Weighted clusters for the spin-1/2 J–Q model on a 2/7-depleted triangular lattice, J = (1, 0.4, 1, 1), Q = 2

Spins 1/2 sit on an infinite triangular lattice with 2/7 of its sites removed. Its 2D cell has five sites (A1, A2, B, C1, C2), and C2(−1,0) is C2 shifted by (−1,0) cells. Each cell's nine bonds form four symmetry classes:
class 1, J₁ = 1: C1–C2, C1–C2(−1,0) (making chains)
class 2, J₂ = 0.4: A1–B, A1–B(−1,0), A2–B, A2–B(−1,0) (making one-dimensional strands)
class 3, J₃ = 1: A1–C1, A2–C2(0,−1) (making dimers)
class 4, J₄ = 1: A1–A2 (making dimers)
H = Σ J Sᵢ·Sⱼ − Q Σ R counts each bond once, with Q = 2 and ħ = 1. Each cell has a term R on the ring A1–B(−1,0)–A2–B. On a ring 1–2–3–4, R = Π₁₂Π₃₄ + Π₁₄Π₂₃, with the singlet projector Πᵢⱼ = 1/4 − Sᵢ·Sⱼ. Bound the ground-state energy per site, e.

Bounds are rounded outwards (lower ones down, upper ones up). Unless stated otherwise, gaps and percentages come from the printed numbers.

Let c₁, c₂, c₃, c₄ be the means of ⟨S·S⟩ over each class and r that of ⟨R⟩ over the rings. Then e = 0.4 c₁ + 0.32 c₂ + 0.4 c₃ + 0.2 c₄ − 0.4 r. One bond has S·S = −3/4, 1/4 at total spin 0, 1, with levels −0.75, 0.25 in classes 1, 3 and 4; −0.3, 0.1 in class 2. R lies between 0 and 3/2. Term by term, e ≥ −0.75 − (4/5) × 0.3 − (1/5) × 3 = −1.5900.

Any state bounds e from above. These repeat a unit along the given cell vectors, perhaps with commuting or disjoint gates on top, so that interval arithmetic can evaluate them on the infinite lattice.
optimized unit | repeated by | e ≤
ten unentangled spins | (1,0) (1,−2) | −0.43 + 10⁻⁶
one 16-site and one 4-site cluster | (2,0) (1,−2) | −0.6443
one 16-site and one 4-site cluster joined by five 4-site gates | (2,0) (1,−2) | −0.6840

For Anderson's cluster bound, spread one cell's total couplings, 2 for c₁, 1.6 for c₂, 2 for c₃, 1 for c₄ and −2 for r, over the matching terms in a cluster, to make an operator W. Averaged over its symmetry copies, ⟨W⟩ = 5e in the ground state, so e ≥ λ/5 for its lowest eigenvalue λ. The weights can be tuned, and other terms added with weights that cancel over equivalent places, since neither changes that average. These are five of 30 clusters tried with tuned weights, each the best trade-off of bound and simplicity in its size range, except IV, picked as a weaker contrast:
I, a class-2 bond with its five neighbours and one further site: A1, B, A2, B(−1,0), A1(1,0), A2(1,0), C1, C2
II, a class-2 bond with its five neighbours and three further sites: A1, B, A2, B(−1,0), A1(1,0), A2(1,0), C1, C1(1,0), C2, C2(−1,0)
III, a hexagon with its seven neighbours: A1, B, A1(1,0), C1(1,0), C2, C1, A2(0,1), A2, A2(1,0), B(1,0), B(−1,0), C2(1,0), C2(−1,0)
IV, B with its four neighbours and eight further sites: B, A1, A2, A1(1,0), A2(1,0), B(1,0), B(−1,0), C1, C1(1,0), C2(0,−1), C2(1,−1), C2, C1(1,−1)
V, a class-4 bond with its four neighbours and ten further sites: A1, A2, B, B(−1,0), C1, C2(0,−1), A1(1,0), A1(−1,0), A2(1,0), A2(−1,0), B(1,0), B(−2,0), C2, C1(0,−1), C2(−1,0), C1(1,−1)

The table has certified lower bounds on e, with the number of free weights in brackets. The gap is from a row's best bound to the best trial state's energy, relative to 0.6340, that state's depth below the infinite-temperature energy −0.05.
cluster | sites | bonds by class | equal weights | tuned weights | added pair terms | added four-site terms | gap | seconds
I | 8 | 1+6+1+2 | −1.0911 | −0.8349 (6) | −0.8170 (12) | −0.8040 (54) | 19% | 0.4
II | 10 | 3+6+2+2 | −1.0302 | −0.7686 (9) | −0.7552 (24) | not run | 11% | 0.5
III | 13 | 4+8+3+2 | −0.8443 | −0.7477 (5) | −0.7335 (15) | not run | 7.8% | 2
IV | 13 | 4+8+4+2 | −0.8281 | −0.7858 (1) | −0.7854 (2) | not run | 16% | 0.6
V | 16 | 4+12+2+3 | −0.8680 | −0.7388 (4) | −0.7367 (9) | not run | 8.3% | 23
On III, tuned weights close 60% of the gap from −0.8443 and added pair terms 8.9%. The 10 sites of II beat the 13 of IV by 0.0302.

Number the sites of V from 1 to 16. Each row's terms share its weight evenly.
for | terms | equal weight | mean in a ground state of that W | tuned weight
c₁ | 5–13, 5–15, 6–14, 6–16 | 2 | −0.314 | 2
c₂ | 1–3, 1–4, 2–3, 2–4 | 8/15 | −0.048 | 1
c₂ | 3–7, 3–9, 4–8, 4–10 | 8/15 | −0.492 | 1.65
c₂ | 7–11, 8–12, 9–11, 10–12 | 8/15 | −0.500 | −1.05
c₃ | 1–5, 2–6 | 2 | −0.559 | 2
c₄ | 1–2 | 1/3 | −0.244 | 0.66
c₄ | 7–9, 8–10 | 2/3 | 0.250 | 0.34
r | 1–4–2–3 | −2/3 | 0.224 | −1.19
r | 7–3–9–11, 8–12–10–4 | −4/3 | 1.481 | −0.81
Equal weights let r be 0.224 on 1–4–2–3 but 1.481 on the equivalent 7–3–9–11. Tuning gives these two terms the weights −1.2 and −0.41, and both means become 0.876 in a mixture of the tuned W's lowest states. For total Sᶻ = 0, 1, 2, 3, 4, W's lowest levels are −3.6954, −3.6954, −3.6954, −3.6891, −3.6891, and no other sector goes below the least of them. With these rounded weights, interval Cholesky factorization proves W ≥ −3.6955, so e ≥ −0.7391. The table's −0.7388 comes from a separate certificate, with the weights tuned to seven decimals.

That optimum still tells apart operators that the lattice makes equivalent. Added terms equalize the sets (a), (b) and (c) in turn, each the best of up to four tried, using three of the five further free weights.
set | added terms | mean just before its turn | weight
(a) | S·S on 1–14, 1–16, 2–13, 2–15 | 0.111 | −0.22
(a) | S·S on 7–16, 8–14, 9–13, 10–15 | 0.152 | 0.22
(b) | S·S on 1–13, 1–15, 2–14, 2–16 | 0.179 | 0.18
(b) | S·S on 7–13, 8–15, 9–16, 10–14 | 0.153 | −0.18
(c) | S·S on 3–4 | 0.153 | 0.12
(c) | S·S on 3–11, 4–12 | 0.140 | −0.12
The nine earlier weights are now 2, 0.99, 1.69, −1.08, 2, 0.7, 0.3, −1.22, −0.78. With this rounding, W ≥ −3.6861, so e ≥ −0.7373, a gain of 0.0018. With unrounded weights, the three steps bring 62%, 29% and 9% of the gain. The table's −0.7367 comes from a separate certificate, with all nine free weights tuned to seven decimals.

The best lower bound is the table's entry for III with added pair terms, whose certificate isn't printed. So −0.7335 ≤ e ≤ −0.6840, which is 0.2540 to 0.3035 below the unentangled state's −0.43. Diagonalizing 20 sites with periods (2,0) (1,−2) gives an uncertified −0.7395, which the lower bound rules out for the infinite lattice.
uncertified mean | optimum of cluster III | best trial state | difference × coefficient in e
c₁ | −0.3536 | −0.3412 | 0.0050
c₂ | −0.3203 | −0.3334 | −0.0042
c₃ | −0.4036 | −0.3456 | 0.0232
c₄ | 0.1242 | 0.1949 | 0.0141
r | 0.8823 | 0.8540 | 0.0113
The last column adds up to 0.0494, which differs from cluster III's gap of 0.0495 owing to rounding.

Retuning cluster III, without added terms, at other values of Q gives these bounds, beside some of its uncertified means:
Q | e ≥ | r
0.5 | −0.4965 | 0.74
1 | −0.5747 | 0.82
1.5 | −0.6597 | 0.87
2.5 | −0.8371 | 0.90
3 | −0.9273 | 0.91
4 | −1.1094 | 0.91
Used as a trial state at another Q, the original ground state has energy e + (−0.2 r)(Q − 2), which can't be below that row's bound. Since e ≤ −0.6840, Q = 4 gives r ≤ (−1.1094 + 0.6840)/(−0.4) ≤ 1.064 and Q = 0.5 gives r ≥ (−0.4965 + 0.6840)/0.3 ≥ 0.625.